Weighted clusters for a compass–Heisenberg-type model on a four-coordinated hexagonal net, K = (1, 1), J = −0.3

Spins 1/2 with Pauli matrices σ = (X, Y, Z) sit on an infinite four-coordinated hexagonal net. Its 3D cell has six sites (A1 to A6), and A5(0,0,−1) is A5 shifted by (0,0,−1) cells. Each cell's twelve bonds form two symmetry classes:
class 1, K₁ = 1: x-bonds A1–A2, A1–A5(0,0,−1), A2–A5; y-bonds A3–A4, A3–A6, A4–A6(0,0,1) (making chains)
class 2, K₂ = 1: z-bonds A1–A6(1,1,0), A1–A6(2,1,0), A2–A3, A2–A3(0,−1,0), A4–A5(−2,0,0), A4–A5(−1,1,0) (making chains)
H = Σ K σᵞᵢσᵞⱼ + J Σ σᵢ·σⱼ counts each bond once, with J = −0.3. Here γ is the bond's own axis. Bound the ground-state energy per site, e.

Bounds are rounded outwards (lower ones down, upper ones up), and a tiny safety margin can shift even round values. Unless stated otherwise, gaps and percentages come from the printed numbers.

Let k₁, k₂ be the means of ⟨σᵞσᵞ⟩ over each class and c₁, c₂ those of ⟨σ·σ⟩ over each class. Then e = k₁ + k₂ − 0.3 c₁ − 0.3 c₂. A symmetry that permutes the bonds' axes permutes X, Y and Z with them, by a rotation that includes time reversal if the permutation is odd. One bond is diagonal in Bell states, with levels −0.1, −1.3, 0.7, 0.7. Term by term, e ≥ −2 × 1.3 = −2.6000.

Any state bounds e from above. These repeat a unit along the given cell vectors, perhaps with commuting or disjoint gates on top, so that interval arithmetic can evaluate them on the infinite lattice.
optimized unit | repeated by | e ≤
six unentangled spins | (1,0,0) (0,1,0) (0,0,1) | −1 + 10⁻⁶
six spins with 12 commuting gates exp(−iθSᶻSᶻ), one a bond, in local axes | (1,0,0) (0,1,0) (0,0,1) | −1.1928
one 16-site and one 8-site cluster | (2,2,0) (1,0,1) (1,0,−1) | −1.1178
one 14-site and one 10-site cluster joined by three 4-site and four 3-site gates | (1,2,0) (1,1,−2) (1,0,0) | −1.1861

For Anderson's cluster bound, spread one cell's total couplings, 6 for k₁, 6 for k₂, −1.8 for c₁ and −1.8 for c₂, over the matching terms in a cluster, to make an operator W. Averaged over its symmetry copies, ⟨W⟩ = 6e in the ground state, so e ≥ λ/6 for its lowest eigenvalue λ. The weights can be tuned, and other terms added with weights that cancel over equivalent places, since neither changes that average. These are five of 38 clusters tried with tuned weights, each the best trade-off of bound and simplicity in its size range, except III, picked as a weaker contrast:
I, A1 with its four neighbours: A1, A6(1,1,0), A6(2,1,0), A2, A5(0,0,−1)
II, a class-2 bond with its six neighbours: A1, A6(1,1,0), A1(−1,0,0), A6(2,1,0), A2, A3(1,1,0), A5(0,0,−1), A4(1,1,−1)
III, a decagon: A1, A5(0,0,−1), A2(0,0,−1), A3(0,0,−1), A2(0,1,−1), A3(0,1,−1), A4(0,1,−1), A6(0,1,0), A1(−1,0,0), A6(1,1,0)
IV, A1 with its four neighbours and six further sites: A1, A6(1,1,0), A6(2,1,0), A2, A5(0,0,−1), A3(1,1,0), A4(2,1,−1), A1(1,0,0), A1(−1,0,0), A3(2,1,0), A4(1,1,−1)
V, A1 with its four neighbours and eight further sites: A1, A6(1,1,0), A6(2,1,0), A2, A5(0,0,−1), A3(1,1,0), A4(2,1,−1), A1(1,0,0), A1(−1,0,0), A5, A2(0,0,−1), A3(2,1,0), A4(1,1,−1)

The table has certified lower bounds on e, with the number of free weights in brackets. The gap is from a row's best bound to the best trial state's energy, relative to that energy's magnitude, 1.1928.
cluster | sites | bonds by class | equal weights | tuned weights | added pair terms | added four-site terms | gap | seconds
I | 5 | 2+2 | −1.3916 | none free | −1.3659 (1) | none free | 15% | <0.1
II | 8 | 4+3 | −1.3667 | −1.3239 (4) | −1.3222 (14) | not run | 11% | 0.2
III | 10 | 4+6 | −1.6080 | −1.5910 (2) | −1.5863 (4) | not run | 33% | 0.2
IV | 11 | 6+4 | −1.3406 | −1.2961 (6) | −1.2701 (44) | not run | 6.5% | 2
V | 13 | 8+4 | −1.4255 | −1.2852 (8) | −1.2400 (54) | not run | 4.0% | 24
On V, tuned weights close 60% of the gap from −1.4255 and added pair terms 19%. The 8 sites of II beat the 10 of III by 0.2641.

Number the sites of V from 1 to 13. Each row's terms share its weight evenly.
for | terms | equal weight | mean in a ground state of that W | tuned weight
k₁ | 1–4, 1–5 | 1.5 | −0.316 | 3.05
k₁ | 2–6, 3–7 | 1.5 | −0.396 | 1.33
k₁ | 2–13, 3–12 | 1.5 | −0.396 | 1.33
k₁ | 4–10, 5–11 | 1.5 | −0.941 | 0.29
k₂ | 1–2, 1–3 | 3 | −0.650 | 4.94
k₂ | 2–9, 3–8 | 3 | −0.828 | 1.06
c₁ | 1–4, 1–5 | −0.45 | 0.158 | −0.85
c₁ | 2–6, 3–7 | −0.45 | 0.445 | −0.42
c₁ | 2–13, 3–12 | −0.45 | 0.445 | −0.42
c₁ | 4–10, 5–11 | −0.45 | 0.874 | −0.11
c₂ | 1–2, 1–3 | −0.9 | −0.047 | −1.25
c₂ | 2–9, 3–8 | −0.9 | 0.251 | −0.55
Equal weights let k₁ be −0.941 on 4–10 but −0.316 on the equivalent 1–4. Tuning gives these two terms the weights 0.15 and 1.5, and both means become −0.485 in a mixture of the tuned W's lowest states. With these rounded weights, interval Cholesky factorization proves W ≥ −7.7109, so e ≥ −1.2852.

That optimum still tells apart operators that the lattice makes equivalent. Added terms equalize the sets (a), (b) and (c) in turn, each the best of up to four tried, using five of the 46 further free weights.
set | added terms | mean just before its turn | weight
(a) | X₁X₁₀, X₁X₁₁ | 0.241 | −0.42
(a) | X₄X₅ | 0.466 | 0.2
(a) | Y₆Y₁₃, Y₇Y₁₂ | 0.473 | 0.22
(b) | X₆X₈, X₇X₉ | −0.003 | 0.21
(b) | Y₆Y₈, Y₇Y₉ | −0.240 | −0.21
(c) | Y₁Y₆, Y₁Y₇ | −0.097 | 0.22
(c) | X₂X₄, X₃X₅ | −0.161 | −0.06
(c) | Y₈Y₁₂, Y₉Y₁₃ | −0.322 | −0.16
The twelve earlier weights are now 3.09, 1.24, 1.48, 0.19, 5.17, 0.83, −1, −0.46, −0.21, −0.13, −1.14, −0.66. With this rounding, W ≥ −7.6031, so e ≥ −1.2672, a gain of 0.018. With unrounded weights, the three steps bring 56%, 23% and 21% of the gain. The table's −1.2400 comes from a separate certificate, with all 54 free weights tuned to seven decimals.

The best lower bound is the table's entry for V with added pair terms, whose certificate isn't printed. So −1.2400 ≤ e ≤ −1.1928, which is 0.1928 to 0.2400 below the unentangled state's −1.
uncertified mean | optimum of cluster V | best trial state | difference × coefficient in e
k₁ | −0.3755 | −0.2435 | 0.1320
k₂ | −0.7051 | −0.8368 | −0.1317
c₁ | 0.6578 | 0.8662 | −0.0625
c₂ | −0.1266 | −0.4912 | 0.1094
The last column adds up to 0.0472, which is cluster V's gap.

Retuning cluster IV, without added terms, at other values of J gives these bounds, beside its uncertified means:
J | e ≥ | k₁ | k₂ | c₁ | c₂
−0.9 | −1.9239 | −0.41 | −0.31 | 0.60 | 0.74
−0.7 | −1.6732 | −0.47 | −0.36 | 0.53 | 0.66
−0.5 | −1.4524 | −0.50 | −0.47 | 0.50 | 0.47
−0.1 | −1.2362 | −0.59 | −0.66 | 0.08 | −0.27
0.1 | −1.4886 | −0.60 | −0.66 | −1.20 | −1.01
0.5 | −2.5372 | −0.52 | −0.63 | −1.47 | −1.32
Used as a trial state at another J, the original ground state has energy e + (c₁ + c₂)(J + 0.3), which can't be below that row's bound. Since e ≤ −1.1928, J = −0.1 gives c₁ + c₂ ≥ (−1.2362 + 1.1928)/0.2 ≥ −0.217 and J = −0.7 gives c₁ + c₂ ≤ (−1.6732 + 1.1928)/(−0.4) ≤ 1.201.